Vibrational levels v = 0 to 6 of ⁹Be²⁸Si

The ³Σ⁻ state of ⁹Be²⁸Si, not rotating and with electron spin ignored, is modelled in cm⁻¹ on the whole line by

H = −6.331 d²/dx² + V, V = 12160y² + 1100y³ − 1000y⁴ − 1000y⁵ + 200y⁶, y = 1 − e⁻ˣ < 1.

Here x = 1.6(r − 2.15) for a bond length r in Å, and the reduced mass 6.8164 u gives the kinetic coefficient K = 6.331. V was fitted to CCSD(T)/def2-TZVPP energies from 1.81 to 2.72 Å (rms error 5 cm⁻¹ about its unrounded minimum) and made to keep a single well outside that range; the rounded numbers define H.

Enclose the eigenvalues E₀ < … < E₆. Could a single Morse curve have these 7 levels? All claims are about this model, not about experiment.

Bounds, including derived ones and any figure marked "at least", are rounded outwards (lower ones down, upper ones up). Unless stated otherwise, widths and differences come from the printed numbers.

A lower bound on E₆ from a trial function needs one on E₇ first. The Morse curve M = 11350(y + 0.005)² − 4 lies under V, since V − M ≈ 3.716 − 113.5y + 810y² + 1100y³ − 1000y⁴ − 1000y⁵ + 200y⁶ is never negative for y ≤ 1 (Sturm's theorem). Its levels, 538.8032(v + ½) − 6.331(v + ½)² − 4, are lower bounds by the min–max principle: E₀ ≥ 263.8, E₁ ≥ 789.9, E₂ ≥ 1303.4, E₃ ≥ 1804.2, E₄ ≥ 2292.4, E₅ ≥ 2767.9, E₆ ≥ 3230.7 and E₇ ≥ 3680.9.

As trial functions take φ_v = exp(−(43.27 − v)x − 43.5e⁻ˣ) L_v^(86.54 − 2v)(87e⁻ˣ), with L a Laguerre polynomial. They are the eigenfunctions of a Morse curve close to 11980(y + 0.00621)², and their mean energies ε and variances σ² are rational. Kato's inequalities, ε − σ²/(β − ε) ≤ E_v ≤ ε + σ²/(ε − α) for E_(v−1) ≤ α < ε < β ≤ E_(v+1), pass each level's best bound so far to its neighbour. Going down, the first step is 3335.472 − 612.68/(3680.9 − 3335.472) for E₆. Going up from E₀ ≤ 275.88, the first step is 817.847 + 310.3/541.967 for E₁.

v | ε | σ² | lower | upper
0 | 275.880 | 157.8 | 275.58 | 275.88
1 | 817.847 | 310.3 | 817.26 | 818.42
2 | 1347.170 | 286.1 | 1346.61 | 1347.72
3 | 1863.713 | 239.3 | 1863.23 | 1864.18
4 | 2367.353 | 256.9 | 2366.82 | 2367.87
5 | 2857.975 | 378.5 | 2857.17 | 2858.75
6 | 3335.472 | 612.68 | 3333.69 | 3336.76

Lehmann's method uses all functions at once: if (H − λ)(H − 3680.9) is negative on a j-dimensional space, at least j levels lie between λ and 3680.9, and as at most 7 lie below that, E_(7−j) > λ. Take exp(−(37.27 + k)x − 43.5e⁻ˣ) for k = 0, …, N − 1, which span φ₀ to φ₆ at N = 7. With Ritz values from above, the widths for some of the levels, in parts per million of the fundamental (542.2 cm⁻¹), are as follows. The first row is the table above, and the others are taken before rounding. Only the first row's time includes optimizing the exponents.

functions | E₀ | E₁ | E₃ | E₄ | E₅ | E₆ | time
one each | 550 | 2100 | 1800 | 1900 | 2900 | 5700 | 700 ms
N = 7 | 0.016 | 0.86 | 100 | 280 | 680 | 2700 | 8 ms
N = 11 | <0.001 | <0.001 | <0.001 | 0.0058 | 0.053 | 38 | 10 ms
N = 15 | <0.001 | <0.001 | <0.001 | <0.001 | <0.001 | 0.0065 | 10 ms

Combining the same 7 functions divides the width by 34000 for E₀, and by 2.1 for E₆. For v = 2 and 3, ε is provably below E_v (by up to 0.067), so the mean alone would have been a false upper bound. The best of these enclosures for ⁹Be²⁸Si, rounded outwards, are:

v | E_v | E_v − 2E_(v−1) + E_(v−2)
0 | [275.61234, 275.61235] | –
1 | [817.83071, 817.83072] | –
2 | [1347.23688, 1347.23689] | [−12.81222, −12.81218]
3 | [1863.75267, 1863.75268] | [−12.89040, −12.89036]
4 | [2367.29769, 2367.29770] | [−12.97079, −12.97075]
5 | [2857.79020, 2857.79021] | [−13.05253, −13.05249]
6 | [3335.14797, 3335.14799] | [−13.13476, −13.13471]

A Morse spectrum has equal second differences, so these levels are not one. Extrapolating it from the lowest three gives 15E₂ − 24E₁ + 10E₀ for v = 6. That lies in [3336.73932, 3336.73981], and is too high by at least 1.5 cm⁻¹.

Gaps and ratios use the printed bounds unless stated. Intermediate decimals and uncertified values are each rounded from full precision.